Raising a lower bound a few operators at a time: two C–C σ bonds of isopentane, with one electron removed

Isopentane (C₅H₁₂, SMILES CCC(C)C, with its heavy atoms numbered from the left). Bond lengths in Å: C2–C3, C3–C5 1.53. We keep 4 electrons in 4 localized RHF/6-31G orbitals, and freeze the other 38. Filled in the mean field: 1 = σ(C3–C5), 2 = σ(C2–C3). Empty: 3 = σ*(C3–C5), 4 = σ*(C2–C3).

Let a_p and b_p remove an up and a down electron from orbital p, and E_pq = a_p†a_q + b_p†b_q. Then H = Σ h_pq E_pq + ½ Σ (pq|rs) (E_pq E_rs − δ_qr E_ps) is defined by these rounded integrals, with h_pq = h_qp and (pq|rs) = (qp|rs) = (rs|pq). Any others are set to zero. That can drop small repulsion integrals, apart from their mean field, which we add to h. With that and the rounding, this H is only a model of the active space. Energies are in millihartree.
h11 = −2149, h22 = −2150, h33 = −1258, h44 = −1250, h12 = −142, h13 = −181, h14 = 51, h23 = −47, h24 = 175, h34 = 32
(11|11) = 681, (11|22) = 397, (11|33) = 624, (11|44) = 408, (22|22) = 683, (22|33) = 410, (22|44) = 626, (33|33) = 620, (33|44) = 423, (44|44) = 623
(12|12) = 16, (13|13) = 153, (14|14) = 18, (23|23) = 18, (24|24) = 154, (34|34) = 23
(11|12) = 19, (11|13) = 4, (11|14) = −6, (11|23) = 26, (11|24) = −94, (11|34) = −12, (22|12) = 18, (22|13) = 96, (22|14) = −27, (22|23) = 3, (22|24) = −2, (22|34) = −11, (33|12) = 13, (33|13) = 12, (33|14) = −3, (33|23) = 19, (33|24) = −104, (33|34) = −5, (44|12) = 12, (44|13) = 104, (44|14) = −20, (44|24) = −6, (44|34) = −5
(12|13) = 8, (12|14) = −15, (12|23) = 15, (12|24) = −8, (12|34) = −16, (13|14) = −5, (13|23) = −3, (13|24) = −44, (13|34) = 5, (14|23) = −14, (14|24) = −3, (14|34) = 18, (23|24) = −5, (23|34) = −19, (24|34) = −6

Here we take one electron away, and keep the same orbitals and geometry.

E₀ is the lowest energy of this finite-basis H for N↑ = 2 up and N↓ = 1 down electrons. Write u_p = a_p†a_p and d_p = b_p†b_p for the occupations. ⟨H⟩ is linear in the moments, the expectation values of normal-ordered products, which make up the reduced density matrices (RDMs). As H is real, we can take the state to be real, so that a product and its adjoint have the same moment. Minimizing ⟨H⟩ over all values of the moments that meet a chosen set of necessary conditions is a semidefinite program, and gives a lower bound (the variational 2-RDM method, or bootstrap).

The N-representability conditions that we impose are:
- Sum rules: ⟨(N↑ − 2)X⟩ = ⟨(N↓ − 1)X⟩ = 0, where X is 1, a_p†a_q or b_p†b_q.
- Box bounds: a product of occupations has a moment between 0 and 1, and any other moment is within ±0.5.
- ⟨A†A⟩ ≥ 0 for each single operator A that is a product of one or two creators or annihilators.
- The square O†O has ⟨O†O⟩ ≥ 0 for every real combination O of the operators in a chosen basis, so that their moment matrix ⟨A†B⟩ is positive semidefinite. It has a block for each way of changing N↑ and N↓: a†a (with b†b and 1), a†b, b†a, aa, ba, bb, a†a†, a†b†, b†b†, a, b, a† and b†. Complete blocks give the P (pair), Q (hole pair) and G (particle–hole) conditions.

This H is small enough to diagonalize, so we do that first. To make a trial state, we take the main kets of the exact lowest state, and optimize and round their amplitudes. This trial state, which we don't normalize, gives an upper bound. In its kets, pq creates the singlet pair a_p†b_q† + a_q†b_p†, pp creates a_p†b_p†, and a lone p creates a_p†.
ψ = 500|11 2⟩ − 496|22 1⟩ + 36|13 2⟩ − 36|33 2⟩ + 36|44 1⟩ + 34|24 1⟩ − 8|11 3⟩ + 7|13 4⟩ − 7|22 4⟩ − 7|24 3⟩ − 6|14 2⟩ + 5|11 4⟩ − 5|23 1⟩ − 5|34 1⟩ + 5|34 2⟩ + 4|22 3⟩ + 2|33 1⟩ − 2|44 2⟩
Its energy is U ≈ −5120.751, and its correlation energy, counted from the determinant of its most occupied natural orbitals, is 18.3. The orbitals hold 1.49, 1.48, 0.01 and 0.01 electrons, each rounded separately. By the gap we mean U minus the lower bound, and by a gain or loss a rise or fall of the lower bound. We also solve with complete blocks beforehand, and use that bound and E₀ to judge our progress and decide when to stop.

We start with the operators that come nearest to annihilating ψ, those whose ⟨A†A⟩ in ψ is under 0.7 times its average over all states with this number and spin:
Block a†a: all but the constant, u1, u2, a3†a1, a3†a2, a4†a1, a4†a2, d1, b1†b2, b2†b1, d2, b3†b1, b3†b2, b4†b1 and b4†b2
Block a†b: all but a3†b1, a3†b2, a4†b1 and a4†b2
Block b†a: b1†a3, b1†a4, b2†a3, b2†a4, b3†a3, b3†a4, b4†a3, b4†a4
Block aa: all but a2a1
Block ba: all but b1a1, b2a1, b1a2 and b2a2
Block a†a†: all but a3†a4†
Block a†b†: a1†b1†, a1†b2†, a1†b3†, a1†b4†, a2†b1†, a2†b2†, a2†b3†, a2†b4†
Block b†b†: b1†b2†
Block a: a3, a4
Block b: b3, b4
Block a†: a1†, a2†
Block b†: b1†, b2†
The bound is then −6175.

At each step we look for single operators or small groups that would rule out the current minimizer, and shortlist them, mainly by cheap estimates that use ψ. We try each candidate by solving again, and keep the one that raises the bound most per operator. Those that we show or work through are picked afterwards: the winner, and a sample that favours large gains and violations. Choices are made before rounding, and ties or very near ties are broken arbitrarily. Gains, losses and computed bounds follow from the rounded gaps, so a very small gain or loss shows as zero. Moments, matrix entries, weights and other diagnostics are each rounded from unrounded values, so they can disagree in the last digits, or show as zero when small. Numbers are computed in floating point unless they are called proved. Proved bounds are rounded outwards, and the windows between them come from the printed numbers, as do percentages. By the minimizer we mean the optimal moments, taken near their analytic centre if they aren't unique.

The dual solution is a certificate: it writes ⟨H⟩ as the bound plus nonnegative terms, such as weighted squares. A term's slack is its value in ψ, so the slacks add up to the gap and show where the bound, or ψ, falls short. In a tight certificate, an operator's square can therefore have a large weight only if the operator nearly annihilates ψ. A certificate's split into squares isn't unique, so squares that we quote in different places can come from different splits. In tables, O combines the new operators, and perhaps some already in the basis, so that its square has a negative average at the minimizer.

Step 1. The gap is 1054. We try 52 candidates, and show 6.
Slack in each block or other part of the certificate, leaving out any that rounds to zero: box bounds 1031, single operators 7, a†a 3, a†b 2, b†a 1, ba 6, a†b† 1, b† 3.
The off-diagonal moments that lower the minimizer's energy most, relative to ψ, are ⟨a1†a3⟩ = 0.5 (0.03 in ψ; coefficient −362 in ⟨H⟩, counting every term with this moment), ⟨b1†b3⟩ = 0.5 (0.04 in ψ; coefficient −362 in ⟨H⟩) and ⟨a2†a4⟩ = −0.5 (−0.02 in ψ; coefficient 350 in ⟨H⟩).
add | O | ⟨O†O⟩ | in ψ | gain
d2 | a2†a3 − a2†a4 − d2 | −1.5 | 0.42 | 204
a4†b2 | a4†b2 + 0.8 a1†b1 + 0.8 a1†b3 + 0.8 a2†b1 | −1.9 | 0.48 | 370
b1a1 | b1a1 + 0.8 b3a3 − 0.8 b4a3 + 0.8 b4a4 | −1.9 | 0.42 | 401
b2a2 | b2a2 + 0.8 b3a3 − 0.8 b3a4 + 0.8 b4a4 | −1.9 | 0.41 | 402
a3†b3† | a1†b1† − a1†b2† + 0.7 a3†b3† | −0.91 | 0.49 | 158
a4†b1†, a4†b2†, a4†b3† | a1†b2† − 0.8 a4†b1† − 0.8 a4†b2† − 0.6 a4†b3† | −2.8 | 0.30 | 264
We keep b2a2, which takes a pair from σ(C2–C3). The new certificate has b2a2 in the square of b4a4 + 0.6 b2a4 + 0.51 b4a2 + 0.19 b2a2 + …, with weight 821, and its cross terms with b2a2 supply all of the coefficient 308 of ⟨a2†b2†b4a4⟩ in ⟨H⟩.

Step 2. The gap is 652. We try 51 candidates, and show 8.
Slack by part: box bounds 637, a†a 3, a†b 5, ba 3, b† 4.
Off the diagonal, the energy is lowered most by ⟨a1†a3⟩ = 0.5 (0.03 in ψ; coefficient −362 in ⟨H⟩), ⟨b1†b3⟩ = 0.5 (0.04 in ψ; coefficient −362 in ⟨H⟩) and ⟨a2†a4⟩ = −0.5 (−0.02 in ψ; coefficient 350 in ⟨H⟩).
The minimizer has ⟨a1†a3⟩ = 0.5 (0.03 in ψ; coefficient −362 in ⟨H⟩), ⟨u1⟩ = 1.00 and ⟨u3⟩ = 0.00. For O = a1† + 0.4 a3†,
⟨O†O⟩ = [1 − ⟨u1⟩] + 0.16[1 − ⟨u3⟩] − 0.8⟨a1†a3⟩ = 0.00 + 0.16 − 0.40 = −0.24, against 0.14 in ψ.
Adding a3† would constrain ⟨a1†a3⟩ and ⟨a2†a3⟩, whose box-bound terms have slack 4 + 3 = 7. It gains 6.
Other candidates:
add | O | ⟨O†O⟩ | in ψ | gain
b2†b1 | a1†a3 + a2†a3 + b2†b1 | −1.6 | 0.51 | 138
b4†b1 | a1†a4 + b4†b1 − b4†b3 | −1.6 | 0.42 | 161
a3†b1 | a3†b1 − 0.7 a1†b2 − 0.7 a1†b3 + 0.7 a1†b4 | −1.7 | 0.43 | 376
b1a1 | b1a1 − 0.7 b2a4 − 0.7 b3a4 + 0.7 b4a4 | −1.7 | 0.48 | 401
b1a2 | b1a2 − 0.7 b3a3 − 0.7 b4a3 − 0.7 b3a4 | −1.7 | 0.48 | 187
a4†b4† | a1†b4† + a2†b4† − 0.7 a4†b4† | −0.92 | 0.46 | 30
b2†b4† | b1†b2† + 0.7 b2†b4† | −0.48 | 0.20 | 16
We keep b1a1, which takes a pair from σ(C3–C5).

Step 3. The gap is 251.3. We try 50 candidates, and show 8.
Off the diagonal, the energy is lowered most by ⟨a1†a3⟩ = 0.50 (0.03 in ψ; coefficient −362 in ⟨H⟩), ⟨a2†a4⟩ = −0.50 (−0.02 in ψ; coefficient 350 in ⟨H⟩) and ⟨a1†a4⟩ = −0.5 (0.00 in ψ; coefficient 102 in ⟨H⟩).
The minimizer has ⟨a2†b1†b4a3⟩ = 0.5 (0.00 in ψ; coefficient −28 in ⟨H⟩), ⟨a2†b1†b3a4⟩ = 0.5 (0.01 in ψ; coefficient −88 in ⟨H⟩), ⟨u2d1⟩ = 0.58, ⟨u3d4⟩ = 0, ⟨u4d3⟩ = 0 and ⟨a3†b4†b3a4⟩ = 0. For O = b4a3 + b3a4 − 0.9 b1a2,
⟨O†O⟩ = ⟨u3d4⟩ + ⟨u4d3⟩ + 0.81⟨u2d1⟩ + 2⟨a3†b4†b3a4⟩ − 1.8⟨a2†b1†b4a3⟩ − 1.8⟨a2†b1†b3a4⟩ = 0.00 + 0.00 + 0.47 + 0.00 − 0.90 − 0.90 = −1.33, against 0.37 in ψ.
Adding b1a2 would constrain ⟨a2†b1†b3a4⟩, ⟨a2†b1†b2a3⟩, ⟨a2†b1†b4a3⟩, ⟨a2†b1†b2a4⟩ and 3 more, whose box-bound terms have slack 43 + 15 + 14 + 9 + 7 = 88. It gains 94.3.
Other candidates:
add | O | ⟨O†O⟩ | in ψ | gain
a4†a2 | b1†b3 + b1†b4 − 0.7 a4†a2 | −0.91 | 0.52 | 76.0
b3†b2 | b3†b2 − 0.9 a1†a4 + 0.9 b1†b4 | −1.4 | 0.49 | 44.6
b4†b2 | b4†b2 − 0.9 a1†a3 − 0.9 a1†a4 | −1.4 | 0.48 | 72.8
a3†b2 | a3†b2 + 0.9 a1†b3 + 0.9 a1†b4 | −1.4 | 0.53 | 58.7
b1†a1 | b1†a1 − 0.9 b2†a3 + 0.9 b2†a4 | −1.4 | 0.58 | 29.4
b2a1 | b2a1 − 0.7 b4a3 − 0.7 b1a4 − 0.7 b3a4 | −1.7 | 0.48 | 98.1
a4†b1† | a1†b2† − 0.7 a4†b1† | −0.49 | 0.26 | 18.7
We keep b2a1, which takes a pair from σ(C3–C5) and σ(C2–C3). The operator b2a1 − b1a1 takes an electron from the combination of orbitals φ2 − φ1 (where φ_p is orbital p), which holds only 0.003 down electrons. So its square averages to only 0.0034 in ψ, against 0.49 for b2a1 alone. The new certificate has b2a1 in the square of b2a1 − 0.99 b1a1 − 0.42 b4a3 − 0.4 b3a2 + …, with weight 106, and its cross terms with b2a1 supply all of the coefficient −88 of ⟨a1†b2†b4a3⟩ in ⟨H⟩.

Step 4. The gap is 153.2. We try 40 candidates, and show 6.
Slack by part: box bounds 151, a†b 1, ba 1.
The minimizer has ⟨b1†b2†b4b3⟩ = 0.5 (0.00 in ψ; coefficient −60 in ⟨H⟩), ⟨d1⟩ = 0.49, ⟨d2⟩ = 0.49, ⟨d3⟩ = 0.01, ⟨d4⟩ = 0.01, ⟨d1d2⟩ = 0 and ⟨d3d4⟩ = 0. For O = b1†b2† − 0.4 b3†b4†,
⟨O†O⟩ = [1 − ⟨d1⟩ − ⟨d2⟩ + ⟨d1d2⟩] + 0.16[1 − ⟨d3⟩ − ⟨d4⟩ + ⟨d3d4⟩] − 0.8⟨b1†b2†b4b3⟩ = 0.02 + 0.16 − 0.40 = −0.22, against 0.17 in ψ.
Adding b3†b4† would constrain ⟨b1†b2†b4b3⟩, whose box-bound term has slack 30. It gains 22.8.
Other candidates:
add | O | ⟨O†O⟩ | in ψ | gain
u1, b2†b1 | a2†a3 + 0.7 b2†b1 − 0.5 u1 | −1.1 | 0.16 | 28.2
a3†b1 | a2†b2 − a2†b4 − a3†b1 | −1.5 | 0.50 | 35.1
b2†a2 | b1†a3 − b1†a4 − b2†a2 | −1.5 | 0.59 | 25.9
b1a2 | b1a2 − 0.8 b3a3 − 0.8 b4a3 − 0.8 b3a4 | −1.9 | 0.47 | 92.5
a2 | a3 − 0.4 a2 | −0.23 | 0.17 | 4.3
We keep b1a2, which takes a pair from σ(C3–C5) and σ(C2–C3). The operator b1a2 − b2a2 takes an electron from the combination of orbitals φ1 − φ2, which holds only 0.003 down electrons. So its square averages to only 0.0035 in ψ, against 0.50 for b1a2 alone. The new certificate has b1a2 in the square of b3a2 − 0.95 b2a2 − 0.91 b4a2 + 0.81 b1a2 − 0.8 b3a4 + …, with weight 68, and its cross terms with b1a2 supply all of the coefficient −88 of ⟨a2†b1†b3a4⟩ in ⟨H⟩.

Step 5. The gap is 60.7. We try 28 candidates, and show 9.
Off the diagonal, the energy is lowered most by ⟨b1†b2†b4b3⟩ = 0.5 (0.00 in ψ; coefficient −60 in ⟨H⟩) and ⟨a1†a2†a4a3⟩ = 0.5 (0.01 in ψ; coefficient −60 in ⟨H⟩).
The minimizer has ⟨a1†a2†a4a3⟩ = 0.5 (0.01 in ψ; coefficient −60 in ⟨H⟩), ⟨u2⟩ = 0.99, ⟨u3⟩ = 0.01, ⟨u1u3⟩ = 0.00 and ⟨u2u4⟩ = 0.00. For O = a1†a3 − 0.4 a4†a2,
⟨O†O⟩ = [⟨u3⟩ − ⟨u1u3⟩] + 0.16[⟨u2⟩ − ⟨u2u4⟩] − 0.8⟨a1†a2†a4a3⟩ = 0.01 + 0.16 − 0.40 = −0.23, against 0.15 in ψ.
Adding a4†a2 would constrain ⟨a1†a2†a4a3⟩, whose box-bound term has slack 29. It gains 26.3.
Other candidates:
add | O | ⟨O†O⟩ | in ψ | gain
a3†a1 | a2†a4 − 0.4 a3†a1 | −0.23 | 0.15 | 26.5
a3†a2 | a1†a4 + 0.4 a3†a2 | −0.24 | 0.15 | 26.7
b3†b1, b3†b2 | b1†b4 + 0.8 b3†b2 − 0.4 b3†b1 | −0.71 | 0.085 | 30.0
b3†b2 | b1†b4 + 0.6 b3†b2 | −0.42 | 0.18 | 29.0
b4†b2 | b1†b3 − 0.6 b4†b2 | −0.42 | 0.18 | 28.6
a2a1 | a4a3 − 0.4 a2a1 | −0.24 | 0.15 | 26.9
a3†a4† | a1†a2† − 0.4 a3†a4† | −0.24 | 0.15 | 26.9
b3†b4† | b1†b2† − 0.4 b3†b4† | −0.23 | 0.17 | 22.7
We keep b3†b2, which moves an electron from σ(C2–C3) to σ*(C3–C5). To see why a1†a3 and b3†b2 go together, note that a1†a3|33 2⟩ = −b3†b2|22 1⟩. These kets have amplitudes −36 and −496 in ψ, so they cancel in a1†a3 + 0.073 b3†b2. Its square averages to 0.0031 in ψ, against 0.0056 for a1†a3 alone. The new certificate has b3†b2 in the square of b1†b4 + 0.94 a1†a3 − 0.46 b4†b3 + 0.14 b3†b2 + …, with weight 212, and its cross terms with b3†b2 supply all of the coefficient −60 of ⟨b1†b2†b4b3⟩ in ⟨H⟩.

Step 6. The gap is 31.7. We try 27 candidates, and show 7.
Terms with most slack, taking at most one from each block: 60(0.5 − ⟨a1†a2†a4a3⟩) has 29.
Off the diagonal, the energy is lowered most by ⟨a1†a2†a4a3⟩ = 0.5 (0.01 in ψ; coefficient −60 in ⟨H⟩), ⟨a2†b2†b4a4⟩ = −0.044 (−0.035 in ψ; coefficient 308 in ⟨H⟩), ⟨a1†a3⟩ = 0.034 (0.027 in ψ; coefficient −362 in ⟨H⟩) and ⟨b1†b2†b4b3⟩ = 0.029 (0.000 in ψ; coefficient −60 in ⟨H⟩).
The minimizer has ⟨b1†b2†b4b3⟩ = 0.029 (0.000 in ψ; coefficient −60 in ⟨H⟩), ⟨d1⟩ = 0.489, ⟨d2⟩ = 0.499, ⟨d4⟩ = 0.007, ⟨d1d3⟩ = 0, ⟨d2d3⟩ = 0, ⟨d2d4⟩ = 0, ⟨b1†b2⟩ = 0.490 and ⟨d3b1†b2⟩ = 0.001. For O = b2†b4 − 0.8 b3†b1 + 0.7 b3†b2,
⟨O†O⟩ = [⟨d4⟩ − ⟨d2d4⟩] + 0.64[⟨d1⟩ − ⟨d1d3⟩] + 0.49[⟨d2⟩ − ⟨d2d3⟩] − 1.6⟨b1†b2†b4b3⟩ − 1.12[⟨b1†b2⟩ − ⟨d3b1†b2⟩] = 0.007 + 0.313 + 0.245 − 0.046 − 0.548 = −0.029, against 0.015 in ψ.
Adding b3†b1 gains 1.0.
Other candidates:
add | O | ⟨O†O⟩ | in ψ | gain
a3†a1 | a2†a4 − 0.4 a3†a1 | −0.23 | 0.15 | 26.4
a3†a2 | a1†a4 + 0.4 a3†a2 | −0.24 | 0.15 | 26.9
a4†a1 | a2†a3 + 0.4 a4†a1 | −0.24 | 0.15 | 27.0
a2a1 | a4a3 − 0.4 a2a1 | −0.24 | 0.15 | 27.1
b2b1, b4b3 | b2b1 − b4b3 | −0.058 | 0 | 1.1
a3†a4† | a1†a2† − 0.4 a3†a4† | −0.24 | 0.15 | 27.1
We keep a2a1, which takes a pair from σ(C3–C5) and σ(C2–C3).

If a square averages to −v at the minimizer, forcing it up to zero should raise the bound by about kv²/2, where k is its stiffness. A new operator often gains more than that, since it allows other squares too. One extra solve gives the stiffness of every square: 1/k = gᵀ(∇²Φ)⁻¹g, where g is the gradient of that average with respect to the independent moments, and Φ = −μ Σ log det is the interior-point solver's barrier, summed over the blocks and scalar inequalities, at the central path's point with μ = gap/200. These estimates can be a poor guide, so we leave them out at steps where box bounds account for much of the gap, and out of a step's table, or its set of worked examples, if that has an estimate far above the gap.

Step 7. The gap is 4.56. We try 24 candidates, and show 7.
Off the diagonal, the energy is lowered most by ⟨a2†b2†b4a4⟩ = −0.046 (−0.035 in ψ; coefficient 308 in ⟨H⟩), ⟨a1†a2†a4a3⟩ = 0.06 (0.01 in ψ; coefficient −60 in ⟨H⟩) and ⟨a1†a3⟩ = 0.035 (0.027 in ψ; coefficient −362 in ⟨H⟩).
The minimizer has ⟨b1†b4†b3b2⟩ = −0.0025 (0.0000 in ψ; coefficient 56 in ⟨H⟩), ⟨d1d4⟩ = 0 and ⟨d2d3⟩ = 0. For O = b4b1 + b3b2,
⟨O†O⟩ = ⟨d1d4⟩ + ⟨d2d3⟩ + 2⟨b1†b4†b3b2⟩ = 0.0000 + 0.0000 − 0.0050 = −0.0050, against 0 in ψ.
Adding b4b1 and b3b2 would give the enlarged matrix the lowest eigenvalue −0.0025, whose eigenvector's square has stiffness 74000, which suggests a gain of 0.23. They gain 0.19.
Other candidates:
add | lowest eigenvector of the enlarged matrix | eigenvalue −v | eigenvector's square in ψ | k | kv²/2 | gain
1 | 0.5 a1†a3 + 0.4 b1†b3 + 0.4 b1†b4 − 0.04 + … | −0.00095 | 0.0018 | 230000 | 0.10 | 0.22
a3†a1 | 0.7 a2†a4 − 0.5 b1†b3 + 0.4 b4†b3 − 0.07 a3†a1 + … | −0.0013 | 0.0043 | 140000 | 0.12 | 0.19
a4†a2 | 0.6 a1†a3 − 0.5 b2†b4 − 0.3 b2†b3 − 0.07 a4†a2 + … | −0.0020 | 0.0040 | 120000 | 0.24 | 0.37
b3†b1 | 0.5 b3†b1 − 0.5 b3†b2 − 0.5 b2†b4 − 0.5 b1†b4 + … | −0.022 | 0.0035 | 2600 | 0.63 | 1.13
a4†b1 | 0.5 a2†b2 + 0.5 a2†b4 + 0.4 a1†b4 − 0.1 a4†b1 + … | −0.00076 | 0.00027 | 210000 | 0.06 | 0.14
b2b1, b4b3 | 0.7 b2b1 − 0.7 b4b3 | −0.027 | 0 | 2400 | 0.87 | 0.95
We keep b3†b1, which moves an electron from σ(C3–C5) to σ*(C3–C5). The operator b3†b1 − b3†b2 takes an electron from the combination of orbitals φ1 − φ2, which holds only 0.003 down electrons. So its square averages to only 0.0069 in ψ, against 0.50 for b3†b1 alone. The new certificate has b3†b1 in the square of u3 − 0.81 a1†a3 − 0.81 u4 − 0.45 b3†b2 + 0.42 b3†b1 + …, with weight 175, and its cross terms with b3†b1 supply −67 of the coefficient −284 of ⟨b1†b2⟩ in ⟨H⟩.

Step 8. The gap is 3.43. We try 24 candidates, and show 9.
Terms with most slack: the square of a4a3 − 0.2 a3a1 − 0.16 a4a1 − 0.15 a3a2 + … with weight 410 has 1.1; the square of u4 − 0.94 d4 − 0.93 u3 − 0.73 b4†b3 + … with weight 204 has 0.5.
The minimizer has ⟨u2d2⟩ = 0.4904 (0.4873 in ψ) and ⟨a1†b1†b4a3⟩ = 0.028 (0.012 in ψ; coefficient −10 in ⟨H⟩). For A = a2†b2, B = a1†b4, C = a4†b2 and D = a3†b1,
⟨A†A⟩ = ⟨d2⟩ − ⟨u2d2⟩ = 0.00233
⟨A†B⟩ = −⟨a1†b2†b4a2⟩ = −0.00021, ⟨B†B⟩ = ⟨d4⟩ − ⟨u1d4⟩ = 0.00185
⟨A†C⟩ = −⟨d2a2†a4⟩ = 0.0326, ⟨B†C⟩ = −⟨a1†b2†b4a4⟩ = 0.0020, ⟨C†C⟩ = ⟨d2⟩ − ⟨u4d2⟩ = 0.49
⟨A†D⟩ = −⟨a2†b1†b2a3⟩ = −0.0064, ⟨B†D⟩ = −⟨a1†b1†b4a3⟩ = −0.0281, ⟨C†D⟩ = −⟨a3†b2†b1a4⟩ = 0.000, ⟨D†D⟩ = ⟨d1⟩ − ⟨u3d1⟩ = 0.49
So O = A + 0.9B − 0.07C + 0.06D has ⟨O†O⟩ = −0.0010, against 0.00048 in ψ.
Adding a3†b1 and a4†b2 would give eigenvalue −0.0015 and stiffness 71000, so we expect 0.08. They gain 0.17, and separately they gain 0.05 and 0.07.
Other candidates:
add | eigenvector | −v | in ψ | k | kv²/2 | gain
u1, a3†a1, a4†a2 | 0.5 a1†a3 − 0.5 a2†a4 − 0.4 b1†b4 + 0.3 b2†b3 + … | −0.010 | 0.0034 | 37000 | 1.9 | 3.03
u1, a4†a2 | 0.7 a1†a3 − 0.4 b2†b4 − 0.3 b1†b4 − 0.3 a2†a4 + … | −0.0063 | 0.0032 | 63000 | 1.3 | 1.74
a4†a2, b1†b2 | 0.8 a1†a3 − 0.4 b1†b4 + 0.2 b1†b3 − 0.2 b2†b4 + … | −0.0056 | 0.0029 | 80000 | 1.3 | 1.68
b2†b1 | 0.6 a2†a4 − 0.6 a1†a3 + 0.4 b4†b3 + 0.04 b2†b1 + … | −0.00028 | 0.0012 | 590000 | 0.02 | 0.06
b4†b2 | 0.6 a1†a3 − 0.6 a2†a4 − 0.2 b2†b3 − 0.1 b4†b2 + … | −0.0020 | 0.0012 | 120000 | 0.24 | 0.28
a3†b1 | 0.6 a2†b2 + 0.5 a1†b4 − 0.4 a1†b3 + 0.1 a3†b1 + … | −0.00070 | 0.00061 | 95000 | 0.02 | 0.05
a4†b2 | 0.5 a2†b4 + 0.5 a1†b1 + 0.4 a2†b2 − 0.1 a4†b2 + … | −0.00064 | 0.00043 | 130000 | 0.03 | 0.07
b2b1, b4b3 | 0.7 b2b1 − 0.7 b4b3 | −0.0018 | 0 | 36000 | 0.06 | 0.12
We keep u1, a3†a1 and a4†a2.

Step 9. The gap is 0.396. We try 22 candidates, and show 9.
Terms with most slack: the square of b1†b4 + 0.95 b2†b4 − 0.75 b1†b3 − 0.7 b2†b3 + … with weight 200 has 0.22; the square of b4a4 + 0.92 b3a3 − 0.6 b4a3 − 0.5 b3a4 + … with weight 332 has 0.07.
The minimizer has ⟨d1d4⟩ = 0, ⟨d3d4⟩ = 0 and ⟨d4b1†b3⟩ = 0.00014. For O = b4b1 − b4b3,
⟨O†O⟩ = ⟨d1d4⟩ + ⟨d3d4⟩ − 2⟨d4b1†b3⟩ = 0.00000 + 0.00000 − 0.00028 = −0.00028, against 0 in ψ.
Adding b4b1 and b4b3 would give eigenvalue −0.00014 and stiffness 610000, so we expect 0.006. They gain 0.007.
Other candidates:
add | eigenvector | −v | in ψ | k | kv²/2 | gain
1 | 0.4 u3 + 0.4 u1 − 0.4 a2†a4 − 0.4 + … | −0.000075 | 0.00012 | 4600000 | 0.013 | 0.024
a4†a1 | 0.7 a2†a3 − 0.4 b1†b3 − 0.3 b2†b3 + 0.03 a4†a1 + … | −0.00033 | 0.00017 | 940000 | 0.051 | 0.073
b1†b2 | 0.8 a1†a3 + 0.4 a2†a4 − 0.2 b2†b4 − 0.1 b1†b2 + … | −0.00074 | 0.00016 | 150000 | 0.041 | 0.059
b2†b1 | 0.7 a1†a3 + 0.5 a2†a4 + 0.2 u3 + 0.1 b2†b1 + … | −0.00083 | 0.00018 | 120000 | 0.041 | 0.066
b4†b1 | 0.6 a2†a4 − 0.4 b1†b3 + 0.4 a1†a4 + 0.06 b4†b1 + … | −0.00045 | 0.000093 | 430000 | 0.044 | 0.131
b4†b2 | 0.6 a2†a4 − 0.4 b1†b3 + 0.4 a1†a4 + 0.06 b4†b2 + … | −0.00046 | 0.00010 | 410000 | 0.043 | 0.133
a4†b1 | 0.6 a2†b4 + 0.5 a1†b4 + 0.4 a2†b2 − 0.08 a4†b1 + … | −0.00054 | 0.000042 | 270000 | 0.039 | 0.047
b2b1, b3b1, b4b2 | 0.7 b4b2 − 0.7 b3b1 − 0.3 b2b1 | −0.00043 | 0 | 470000 | 0.043 | 0.117
We keep b4†b2, which moves an electron from σ(C2–C3) to σ*(C2–C3).

With 11 operators added, the bound is −5121.014 and the gap is 0.263. We stop here, because little is left to gain in this way.

To judge what completing one block would gain, we can add up kv²/2 over the negative eigenvectors that it would have at the last minimizer:
block | lowest eigenvalue | Σ kv²/2 | gain
a†a | −0.0015 | 0.19 | 0.212
a†b | −0.00063 | 0.060 | 0.066
b†a | 0 | 0 | 0.000
bb | −0.00033 | 0.024 | 0.098
a†a† | 0 | 0 | 0.000
a†b† | −0.00046 | 0.023 | 0.027
b†b† | 0.0047 | 0 | 0.000
Completing every block, which gives all of P, Q and G, would leave a gap of 0.040. Adding the T1 and T2 conditions as well, ⟨O†O + OO†⟩ ≥ 0 for every cubic O, would leave 0.023.

To see which of the first 8 choices still matter, we take each out of the final basis in turn:
operators | gain when added | loss if removed now
b2a2 | 402 | 43.3
b1a1 | 401 | 56.7
b2a1 | 98.1 | 25.04
b1a2 | 92.5 | 39.4
b3†b2 | 29.0 | 0.008
a2a1 | 27.1 | 0.017
b3†b1 | 1.13 | 0.165
u1, a3†a1, a4†a2 | 3.03 | 2.89

The sum-of-squares certificate for the conditions that we chose, rounded to rational numbers and verified in exact arithmetic, proves E₀ ≥ −5121.014. These are some of its main squares:
weight | operator | slack
997 | b4a4 + 0.15 b4a2 + 0.12 b2a2 − 0.09 b1a4 + … | 0.015
968 | b3a3 − 0.13 b3a1 + 0.12 b1a1 + 0.08 b2a3 + … | 0.016
682 | b2a4 − 0.25 b1a4 + 0.24 b4a2 + 0.16 b3a2 + … | 0.008
666 | b1a3 − 0.25 b2a3 + 0.22 b3a1 + 0.16 b4a1 + … | 0.005
322 | b1†b3 + 0.9 b2†b3 − 0.51 a2†a4 + 0.27 a1†a3 + … | 0.077
315 | b2†b4 + 0.91 b1†b4 − 0.48 a1†a3 − 0.22 a2†a3 + … | 0.072
Note that b4a4|44 1⟩ = b2a2|22 1⟩. These kets have amplitudes 36 and −496 in ψ, so they cancel in b4a4 + 0.073 b2a2. Its square averages to 0.000009 in ψ, against 0.0026 for b4a4 alone.

With the trial state, we have proved −5121.014 ≤ E₀ ≤ −5120.750, a window of 0.264, or 1.4% of ψ's correlation energy. Our earlier diagonalization gave E₀ ≈ −5120.774, so the lower bound is off by 0.240 and the upper by 0.024.